A quadrilateral in the magnetic field B = 1.5

The vertices are (0, 0), (10, 0), (5, 3) and (3, 3). Bound the lowest eigenvalue λ₁ of the continuum (−i∇ − A)², with curl A = B and hard walls.

Bounds, including that on |A|, are rounded outwards (lower ones down, upper ones up). Percentages come from the printed bounds.

The flux is 1.5×18/2π = 4.30 quanta. Take A = B(−0.9y + 1.3, 0.1x − 0.5).

corner | A/B | squared
(0, 0) | (1.3, −0.5) | 1.94
(10, 0) | (1.3, 0.5) | 1.94
(5, 3) | (−1.4, 0) | 1.96
(3, 3) | (−1.4, −0.2) | 2

So |A| ≤ 1.42B, and by the triangle inequality no √λₙ moves faster than 1.42 per unit of B. If the bound so carried for level n exceeds Ritz value n − 1, Lehmann–Goerisch restores tight lower bounds below n. Each step thus spends at least one level. At B = 0, where Lehmann–Goerisch starts the chain from Liu's bound on a higher level, 1.5678 ≤ λ₁ ≤ 1.5679. Each row carries one bound to the next field, checks it against the Ritz value below it, and encloses λ₁ there.

at the old B | new B | carried bound | Ritz | λ₁
λ₂₇ ≥ 23.87 | 0.01 | (√23.87 − 0.0142)² ≥ 23.73 | λ₂₆ ≤ 23.24 | 1.567 to 1.568
λ₂₅ ≥ 22.38 | 0.02 | (√22.38 − 0.0142)² ≥ 22.24 | λ₂₄ ≤ 21.88 | 1.567 to 1.568
λ₂₄ ≥ 21.38 | 0.03 | (√21.38 − 0.0142)² ≥ 21.24 | λ₂₃ ≤ 20.73 | 1.568 to 1.569
λ₂₃ ≥ 20.46 | 0.04 | (√20.46 − 0.0142)² ≥ 20.33 | λ₂₂ ≤ 20.02 | 1.568 to 1.569
λ₂₁ ≥ 19.14 | 0.05 | (√19.14 − 0.0142)² ≥ 19.01 | λ₂₀ ≤ 18.75 | 1.568 to 1.569
λ₂₀ ≥ 18.45 | 0.07 | (√18.45 − 0.0284)² ≥ 18.20 | λ₁₉ ≤ 17.74 | 1.568 to 1.569
λ₁₉ ≥ 17.58 | 0.08 | (√17.58 − 0.0142)² ≥ 17.46 | λ₁₈ ≤ 17.27 | 1.569 to 1.570
λ₁₇ ≥ 16.46 | 0.19 | (√16.46 − 0.1562)² ≥ 15.21 | λ₁₆ ≤ 15.00 | 1.575 to 1.576
λ₁₆ ≥ 14.85 | 0.2 | (√14.85 − 0.0142)² ≥ 14.74 | λ₁₅ ≤ 14.54 | 1.575 to 1.576
λ₁₅ ≥ 14.41 | 0.24 | (√14.41 − 0.0568)² ≥ 13.98 | λ₁₄ ≤ 13.77 | 1.579 to 1.580
λ₁₄ ≥ 13.69 | 0.34 | (√13.69 − 0.142)² ≥ 12.65 | λ₁₃ ≤ 12.50 | 1.591 to 1.592
λ₁₃ ≥ 12.40 | 0.38 | (√12.40 − 0.0568)² ≥ 12.00 | λ₁₂ ≤ 11.89 | 1.596 to 1.597
λ₁₂ ≥ 11.80 | 0.44 | (√11.80 − 0.0852)² ≥ 11.22 | λ₁₁ ≤ 11.14 | 1.606 to 1.607
λ₁₁ ≥ 11.08 | 0.52 | (√11.08 − 0.1136)² ≥ 10.33 | λ₁₀ ≤ 10.27 | 1.621 to 1.623
λ₁₀ ≥ 10.18 | 0.56 | (√10.18 − 0.0568)² ≥ 9.820 | λ₉ ≤ 9.777 | 1.630 to 1.631
λ₉ ≥ 9.715 | 0.72 | (√9.715 − 0.2272)² ≥ 8.350 | λ₈ ≤ 8.272 | 1.671 to 1.672
λ₈ ≥ 8.249 | 0.77 | (√8.249 − 0.071)² ≥ 7.846 | λ₇ ≤ 7.762 | 1.685 to 1.686
λ₇ ≥ 7.749 | 0.93 | (√7.749 − 0.2272)² ≥ 6.535 | λ₆ ≤ 6.464 | 1.739 to 1.740
λ₆ ≥ 6.449 | 1 | (√6.449 − 0.0994)² ≥ 5.954 | λ₅ ≤ 5.883 | 1.765 to 1.766
λ₅ ≥ 5.870 | 1.12 | (√5.870 − 0.1704)² ≥ 5.073 | λ₄ ≤ 4.994 | 1.814 to 1.815
λ₄ ≥ 4.988 | 1.32 | (√4.988 − 0.284)² ≥ 3.800 | λ₃ ≤ 3.754 | 1.906 to 1.907
λ₃ ≥ 3.749 | 1.5 | (√3.749 − 0.2556)² ≥ 2.824 | λ₂ ≤ 2.755 | 2.00146 to 2.00157

After 22 steps with 581 quintic functions (5.6 s), 2.00146 ≤ λ₁ ≤ 2.00157, a width of 0.025% of the magnetic shift, which is about 2.00157 − 1.5678 = 0.43377. Also 2.752 ≤ λ₂ ≤ 2.755. The Landau bound λ₁ ≥ B reaches 75% of λ₁, and the diamagnetic bound, which is the field-free 1.5678, reaches 78%. Uncertified, the field-free state has the position covariance C ≈ [0.857, −0.018; −0.018, 0.279], so its shift B² det C/tr C ≈ 0.473 in the best linear gauge is 1.09 times the true one.